Temple and Lehmann bounds for a linear potential with a Yukawa centre in the s wave

In the continuum in three dimensions, H = −∇² + V(r) (ħ = 1, mass ½), with V(r) = r − 4e^(−0.5r)/r. Bound the lowest level E with ℓ = 0, using N-term polynomials in r times r e^(−2r) or in r² times r e^(−1.25r²) as reduced radial functions. Errors are relative to the kinetic energy.

Bounds are rounded outwards (lower ones down, upper ones up), and Temple's parameter ρ is rounded down. Errors and the gap come from the printed numbers; errors marked "under" are worst cases, rounded up.

Temple's bound, E ≥ ⟨H⟩ − σ²/(ρ − ⟨H⟩) with σ² = ⟨H²⟩ − ⟨H⟩², follows from (H − E)(H − ρ) ≥ 0. It needs a ρ above ⟨H⟩ and no higher than the rest of this sector's spectrum. Interval arithmetic shows V ≥ 3.893 − 5.48/r. That Coulomb potential, a constant plus −b/r with b = 5.48, adds −b²/(2n + 2)² to that constant for n nodes. It therefore has its second level at 3.893 − (5.48/4)² ≈ 2.016, so take ρ = 2. For reference, node counting gives −1.58757160 < E < −1.58757159, with a kinetic energy near 4.43. The tables give the N-term Ritz upper bound, that state's variance and Temple bound, and Lehmann's lower bound. Brackets give errors from the middle of the node count's interval.

For u = r e^(−2r), Hu/u = 4/r − 4 + r − 4e^(−0.5r)/r. ⟨1/r⟩ = 2, ⟨r⟩ = 3/4 = 0.75 and ⟨e^(−0.5r)/r⟩ = 128/81 ≈ 1.580247, so ⟨H⟩ ≈ −1.570988. The square is 16/r² − 32/r + 24 − 8r + r² − 32e^(−0.5r)/r² + 32e^(−0.5r)/r − 8e^(−0.5r) + 16e^(−r)/r², so ⟨H²⟩ ≈ 128.000000 − 64.000000 + 24.000000 − 6.000000 + 0.750000 − 227.555556 + 50.567901 − 5.618656 + 102.400000 ≈ 2.54369 and σ² ≈ 0.07569. Temple subtracts 0.07569/3.571 ≈ 0.02120.
With u normalized and ru added, the matrices of 1, H and H² are S ≈ [[1, 0.75], [0.75, 0.75]], H ≈ [[−1.57099, −1.05933], [−1.05933, 0.0646148]] and G ≈ [[2.54369, 2.18339], [2.18339, 15.0865]]. From the unrounded entries, Ritz's equation is λ² − 2.535284λ − 6.526317 ≈ 0. Lehmann's bound, the best Temple bound in the span, is the root below ρ of det(G − ρH − λ(H − ρS)), here λ² − 27.76754λ − 46.70983 ≈ 0.
N | Ritz | its σ² | its Temple bound | Lehmann
1 | −1.57098 (0.37%) | 0.07569 | −1.5922 (0.10%) | −1.5922 (0.10%)
2 | −1.5842 (0.076%) | 0.131 | −1.621 (0.75%) | −1.5911 (0.080%)
3 | −1.587458 (0.0026%) | 0.00285 | −1.58826 (0.016%) | −1.58769 (0.0027%)
4 | −1.5875670 (0.00010%) | 0.000515 | −1.58772 (0.0034%) | −1.587595 (0.00053%)
6 | −1.5875715854 (under 4×10⁻⁷%) | 2.58×10⁻⁷ | −1.587571658 (1.4×10⁻⁶%) | −1.587571622 (under 8×10⁻⁷%)
At N = 6 (40 ms), the Ritz state's innermost 1% of probability carries 62% of σ², and its outermost 1% carries 21%.

For u = r e^(−1.25r²), Hu/u = 7.5 + r − 6.25r² − 4e^(−0.5r)/r. ⟨r⟩ = 0.4√10/√π ≈ 0.71364965, ⟨r²⟩ = 3/5 = 0.6 and ⟨e^(−0.5r)/r⟩ ≈ 1.3621745, so ⟨H⟩ ≈ −0.985048. The square is 56.25 + 15r − 92.75r² − 12.5r³ + 39.0625r⁴ − 60e^(−0.5r)/r − 8e^(−0.5r) + 50r e^(−0.5r) + 16e^(−r)/r², so ⟨H²⟩ ≈ 56.2500 + 10.7047 − 55.6500 − 7.1365 + 23.4375 − 81.7305 − 5.6615 + 23.7051 + 57.8863 ≈ 21.805 and σ² ≈ 20.835. Temple subtracts 20.835/2.9850 ≈ 6.980.
Adding r²u gives S ≈ [[1, 0.6], [0.6, 0.6]], H ≈ [[−0.985048, −0.575487], [−0.575487, 0.968858]] and G ≈ [[21.8052, 4.86581], [4.86581, 13.1804]]. From the unrounded entries, Ritz's equation is λ² − 4.45172λ − 5.35649 ≈ 0. Lehmann's is λ² − 7.18405λ − 93.8504 ≈ 0.
N | Ritz | its σ² | its Temple bound | Lehmann
1 | −0.98 (14%) | 20.83 | −7.97 (144%) | −7.97 (144%)
2 | −0.98 (14%) | 21.0 | −8.03 (145%) | −6.75 (117%)
3 | −1.31 (6.3%) | 19.9 | −7.33 (130%) | −4.98 (77%)
4 | −1.339 (5.6%) | 20.77 | −7.56 (135%) | −4.67 (70%)
6 | −1.4363 (3.4%) | 20.596 | −7.43 (132%) | −3.94 (53%)
8 | −1.48 (2.4%) | 20.18 | −7.28 (128%) | −3.60 (45%)
At N = 8 (1.5 s), the Ritz state's innermost 1% of probability carries 82% of σ², and its outermost 1% carries 1%.

With ρ = 2, the tables give at best −1.587571622 ≤ E ≤ −1.5875715854, a gap of 8.3×10⁻⁷%.